A parabolic quantum dot with Dresselhaus coupling in a magnetic field

An electron in the continuum plane has H = ½π² + 18r² + 1.25(σ_xπ_x − σ_yπ_y) − 0.1σ_z, with π = p + 1.75(−y, x) for a field B = 3.5, Pauli matrices σ and ħ = m = e = 1. Enclose E, the second level with J = L_z − σ_z/2 = −5/2.

Bounds, including intermediate ones, are rounded outwards (lower ones down, upper ones up). Relative gaps and percentages come from the printed numbers.

The Fock–Darwin frequencies are Ω = √(36 + 3.0625) = 6.25 and Ω ± B/2 = 8 and 4.5. With n₊ and n₋ circular quanta, L_z = n₊ − n₋ and the energy is 6.25 + 8n₊ + 4.5n₋ − 0.1σ_z. The coupling raises n₊ while turning ↓ to ↑, with the squared element (1.25·8)²(n₊ + 1)/6.25 = 16(n₊ + 1), and raises n₋ while turning ↑ to ↓, with 5.0625(n₋ + 1). The sector is a chain with energies aᵢ and bonds bᵢ from i to i + 1:
i | n₊, n₋, spin | aᵢ | bᵢ²
0 | 0, 2, ↑ | 15.15 | 15.1875
1 | 0, 3, ↓ | 19.85 | 16
2 | 1, 3, ↑ | 27.65 | 20.25
3 | 1, 4, ↓ | 32.35 | 32
4 | 2, 4, ↑ | 40.15 | 25.3125
5 | 2, 5, ↓ | 44.85 | 48
6 | 3, 5, ↑ | 52.65 | 30.375
7 | 3, 6, ↓ | 57.35 | 64
8 | 4, 6, ↑ | 65.15 | 35.4375
9 | 4, 7, ↓ | 69.85 | 80

Cutting the chain gives upper bounds. For lower bounds, Cauchy–Schwarz trades each bond b of the tail for shifts −w and −b²/w of its two sites. If the tail then stays above ε, there are at most as many levels below ε as negative pivots dᵢ = aᵢ − ε − bᵢ²/dᵢ₊₁.

Keep 4 sites, with w alternating between 1.7 and 1.1 from b₃ on. Site 4 becomes 40.15 − 1.1 − 32/1.7 ≥ 20.226, and site 5 becomes 44.85 − 1.7 − 25.3125/1.1 ≥ 20.138. Every two sites these rise by 3.1 and 7.9. At ε = 20.089:
  d₃ = 12.261 − 1.7 ≈ 10.561
  d₂ = 7.561 − 20.25/10.561 ≈ 5.6436
  d₁ = −0.239 − 16/5.6436 ≈ −3.0741
  d₀ = −4.939 + 15.1875/3.0741 ≈ 0.0015
With one negative pivot, E ≥ 20.089. The plain cut at ε = 20.149 has
  d₃ = 12.201
  d₂ = 7.501 − 20.25/12.201 ≈ 5.8413
  d₁ = −0.299 − 16/5.8413 ≈ −3.0381163
  d₀ = −4.999 + 15.1875/3.0381163 ≈ −0.000014
With two negative pivots, E ≤ 20.149.

Keep 8 sites, with w alternating between 1.5 and 0.74 from b₇ on. Site 8 becomes 65.15 − 0.74 − 64/1.5 ≥ 21.74333333, and site 9 becomes 69.85 − 1.5 − 35.4375/0.74 ≥ 20.46148648. Every two sites these rise by 1.8 and 5.7. At ε = 20.08996315:
  d₇ = 37.26003685 − 1.5 ≈ 35.7600369
  d₆ = 32.56003685 − 30.375/35.7600369 ≈ 31.71062497
  d₅ = 24.76003685 − 48/31.71062497 ≈ 23.246348613
  d₄ = 20.06003685 − 25.3125/23.246348613 ≈ 18.9711561651
  d₃ = 12.26003685 − 32/18.9711561651 ≈ 10.57326564209
  d₂ = 7.56003685 − 20.25/10.57326564209 ≈ 5.64482912842
  d₁ = −0.23996315 − 16/5.64482912842 ≈ −3.07441564378
  d₀ = −4.93996315 + 15.1875/3.07441564378 ≈ 0.0000000039
With one negative pivot, E ≥ 20.08996315. The plain cut at ε = 20.08996343 has
  d₇ = 37.26003657
  d₆ = 32.56003657 − 30.375/37.26 ≈ 31.74482
  d₅ = 24.76003657 − 48/31.74482 ≈ 23.2479789
  d₄ = 20.06003657 − 25.3125/23.2479789 ≈ 18.97123224
  d₃ = 12.26003657 − 32/18.97123224 ≈ 10.573272126
  d₂ = 7.56003657 − 20.25/10.573272126 ≈ 5.644830023
  d₁ = −0.23996343 − 16/5.644830023 ≈ −3.0744154746
  d₀ = −4.93996343 + 15.1875/3.0744154746 ≈ −0.0000000043
With two negative pivots, E ≤ 20.08996343.

In exact arithmetic, with gaps relative to the oscillator energy 6.25:
sites | first w | lower | upper | relative gap | seconds
2 | 3 | 19.9 | 22.1 | 0.35 | 0.05
3 | 2 | 20.06 | 20.48 | 0.067 | 0.04
4 | 1.7 | 20.089 | 20.149 | 0.0096 | 0.04
5 | 1.1 | 20.0899 | 20.0937 | 6.1e-4 | 0.04
6 | 1.6 | 20.08994 | 20.09021 | 4.3e-5 | 0.04
8 | 1.5 | 20.08996315 | 20.08996343 | 4.5e-8 | 0.05

The eigenstate's weights on sites 0 to 7 are about 0.2798, 0.4497, 0.2258, 0.0409, 0.0036, 1.7e-4, 8.1e-6 and 1.9e-7 (uncertified). The unrounded weights of all sites give ⟨σ_z⟩ ≈ 0.019. Second-order perturbation theory from site 1 gives 19.85 + 15.1875/4.7 − 16/7.8 ≈ 21.030, which is above the best upper bound by 15% of 6.25.

The lowest level at six values of J:
J | without the coupling | lower | upper
3/2 | 14.35 | 11.29598 | 11.29599
1/2 | 6.35 | 4.60171 | 4.60172
−1/2 | 6.15 | 5.04382 | 5.04383
−3/2 | 10.65 | 8.77297 | 8.77298
−5/2 | 15.15 | 12.64270 | 12.64271
−7/2 | 19.65 | 16.59560 | 16.59561
Of these, J = 1/2 is the lowest. Any other J has n₊ ≥ 2 or n₋ ≥ 4, so its quanta carry at least 16. Completing squares with a share 0.35 of that energy absorbs the coupling, and leaves at least 6.25 + 0.65·16 + min(0.1 − 2/0.35, −0.1 − 1.125/0.35) ≥ 11.035, so J = 1/2 is the ground state.